Delsarte–Yudin bounds for 48 axes on ℝP⁵ with the flat-topped repulsion exp(−(r/0.8)⁸)

N = 48 undirected axes in ℝ⁶ act as classical particles. Two at an angle θ have the distance r = sin θ. The energy E sums exp(−(r/0.8)⁸) over all 1128 pairs, and E₀ is its minimum. Particles may coincide.

Bounds are rounded outwards (lower ones down, upper ones up). Gaps and the slack on the trial come from the printed bounds.

Write exp(−(r/0.8)⁸) as f(t), with t = cos²θ. The zonal polynomials of ℝP⁵ are P₁ = (6t − 1)/5, P₂ = (80t² − 48t + 3)/35, P₃ = (112t³ − 120t² + 30t − 1)/21, P₄ = (2304t⁴ − 3584t³ + 1680t² − 240t + 5)/165, P₅ = (5632t⁵ − 11520t⁴ + 8064t³ − 2240t² + 210t − 3)/143, … By the addition theorem, each structure factor S_k = 1 + (1/24) Σ_pairs P_k(t) is a sum of squares. For h = Σ c_k P_k,
E = 1152 c₀ − 24 h(1) + Σ_pairs (f − h) + 24 Σ_(k≥1) c_k S_k,
so E₀ ≥ 1152 c₀ − 24 h(1) if h ≤ f and c₁, c₂, … ≥ 0. Numerically f = 0.149 + 1.09 P₁ + 0.460 P₂ − 0.959 P₃ − 0.0799 P₄ + 0.521 P₅ − 0.101 P₆ + … The negative P₃ term rules out h = f.

Linear programs find h, and interval arithmetic proves h ≤ f. The dual optimum (uncertified) gives a particle w partners at each contact point t, and its first negative S_k shows the least degree worth trying next.
degree | t (w) with w ≥ 0.01 | f(t) | lower bound | next S_k ≤ −0.002 (k ≤ 14) | seconds
1 | 0.149 (47) | 0.044 | 49.4 | S₂ = −2.2 | 0.06
2 | 0.125 (45.7), 1 (1.3) | 0.03, 1 | 64.19 | – | 0.06

The best of 300 descents puts the particles on 22 sites, to within r = 0.02: 4 sites holding 3 and 18 sites holding 2. Between sites t runs from 0 to 0.187. Its S_k start 0.044, 0.080, 4.4, 1.1, 2.4, 2.6. Its verified energy gives 64.19 ≤ E₀ ≤ 69.02. Relative to the upper bound, the gap is 28% at degree 1 and 7.0% at 2.

A short certificate is exactly
h = 0.0765 + 0.612 P₁ + 0.311 P₂,
with h ≤ f proved on 13 subintervals. It has h(1) = 0.9995 against f(1) = 1, so E₀ ≥ 64.14. Its slack on the trial is 4.88. From unrounded values, the S_k supply 25.4% of that, including S₁ (13.1%) and S₂ (12.3%). The table shares out the rest, assigning the trial's pairs to the nearest local minimum of f − h.
t | P₁, P₂ | f | h | pairs | share of slack
0.125 | −0.05, −0.05 | 0.0304 | 0.0304 | 1098 | 74.3%
1 | 1, 1 | 1.0000 | 0.9995 | 30 | 0.3%

The same h gives E₀ ≥ 0.03825N² − 0.49975N for every N.
N | lower | trial's sites × occupancy | upper
46 | 57.94 | 4×3 + 16×2 + 2×1 | 62.70
47 | 61.00 | 4×3 + 17×2 + 1×1 | 65.83
48 | 64.14 | 4×3 + 18×2 | 69.02
49 | 67.35 | 7×3 + 13×2 + 2×1 | 72.88
50 | 70.63 | 6×3 + 16×2 | 76.00

Must particles come close? If all pairs have r ≥ r₀, h ≤ f is only needed there, and degree 14 gives E ≥ 64.73 for r₀ = 0.1, E ≥ 66.50 for r₀ = 0.2 and E ≥ 69.94 for r₀ = 0.3. The last exceeds the upper bound, so every ground state has a pair with r < 0.3.